A waveguide of width 4 with one bulge

x | 0 | 6 | 10 | 13 | 17
ceiling | 4 | 7 | 8 | 6 | 4
floor | 0 | 0 | 0 | 0 | 0

Two hard walls run straight between these heights, and level beyond them. Bound the eigenvalues λₙ of −∇² below the continuum.

Bounds are rounded outwards (lower ones down, upper ones up), and all levels with the potential V are rounded down. Gaps and percentages come from the printed numbers.

The continuum's edge is π²/16 = 0.6168503. A cross-section of width w costs at least V = π²/w², so the lowest level of −f″ + Vf is a lower bound. Trial states f(x) times the local transverse ground state instead see W = V + (π²(a² + ab + b²)/3 + (a − b)²/4)/w², where a and b are the floor's and ceiling's slopes. So every level of −f″ + Wf is an upper bound (Born–Huang).

x | w | a, b | Ww²
0 to 6 | 4 to 7 | 0, 1/2 | 13π²/12 + 1/16 = 10.75
6 to 10 | 7 to 8 | 0, 1/4 | 49π²/48 + 1/64 = 10.09
10 to 13 | 8 to 6 | 0, −2/3 | 31π²/27 + 1/9 = 11.44
13 to 17 | 6 to 4 | 0, −1/2 | 13π²/12 + 1/16 = 10.75

At the energy edge − κ², the solution that decays on the left starts with f′/f = κ. By Sturm, a level lies lower exactly if f has a node or ends with f′/f < −κ. In unit steps, integrate with each step's least V at κ = 0.63, and with its largest W at κ = 0.59. The integration carries unrounded values.

to x | w there | least V | f′/f | largest W | f′/f
1 | 9/2 | 0.487 | 0.555 | 0.672 | 0.622
2 | 5 | 0.395 | 0.472 | 0.531 | 0.549
3 | 11/2 | 0.326 | 0.395 | 0.430 | 0.462
4 | 6 | 0.274 | 0.323 | 0.356 | 0.377
5 | 13/2 | 0.234 | 0.255 | 0.299 | 0.296
6 | 7 | 0.201 | 0.188 | 0.255 | 0.217
7 | 29/4 | 0.188 | 0.131 | 0.206 | 0.125
8 | 15/2 | 0.175 | 0.075 | 0.192 | 0.041
9 | 31/4 | 0.164 | 0.017 | 0.179 | −0.049
10 | 8 | 0.154 | −0.049 | 0.168 | −0.161
11 | 22/3 | 0.154 | −0.122 | 0.213 | −0.261
12 | 20/3 | 0.184 | −0.182 | 0.257 | −0.370
13 | 6 | 0.222 | −0.219 | 0.318 | −0.505
14 | 11/2 | 0.274 | −0.212 | 0.356 | −0.826
15 | 5 | 0.326 | −0.137 | 0.430 | −3.113
16 | 9/2 | 0.395 | 0.032 | 0.531 | node
17 | 4 | 0.487 | 0.270 | 0.672 | –

The first ends above −0.63 with no node, so no level is below 0.2199. The second has a node, so λ₁ ≤ 0.2688. These and finer steps give these levels, where with V only the first is a bound:

step | levels with V | with W
1 | 0.2250, 0.3625, 0.5058, 0.616419 | 0.2657, 0.4372, 0.5860
1/4 | 0.2334, 0.3783, 0.5247 | 0.2546, 0.4164, 0.5634
1/32 | 0.2361, 0.3832, 0.5305 | 0.2517, 0.4108, 0.5570

Cutting off a lead 1.5 widths down with a Robin wall of coefficient κ leaves a tail that costs at least its threshold minus κ². So λₙ is at least the smaller of that and the cut region's n-th level, which finite elements bound by Lehmann–Goerisch. The same functions, with tails that decay at the rate κ, give upper bounds. Binding is the edge minus the upper bound.

n | κ | lower | upper | binding/edge | gap/binding
1 | 0.6077 | 0.247381 | 0.247382 | 59.9% | 0.00027%
2 | 0.4614 | 0.403831 | 0.403833 | 34.5% | 0.00094%
3 | 0.2716 | 0.543055 | 0.543057 | 12.0% | 0.0027%

Neumann cuts at x = 0 and 17 leave level 4 at or above 0.6564, so exactly three levels lie below the edge. Of the binding energies of the first three, in steps of 1/32, V gives 103%, 110% and 117%, and W gives 99%, 97% and 81%.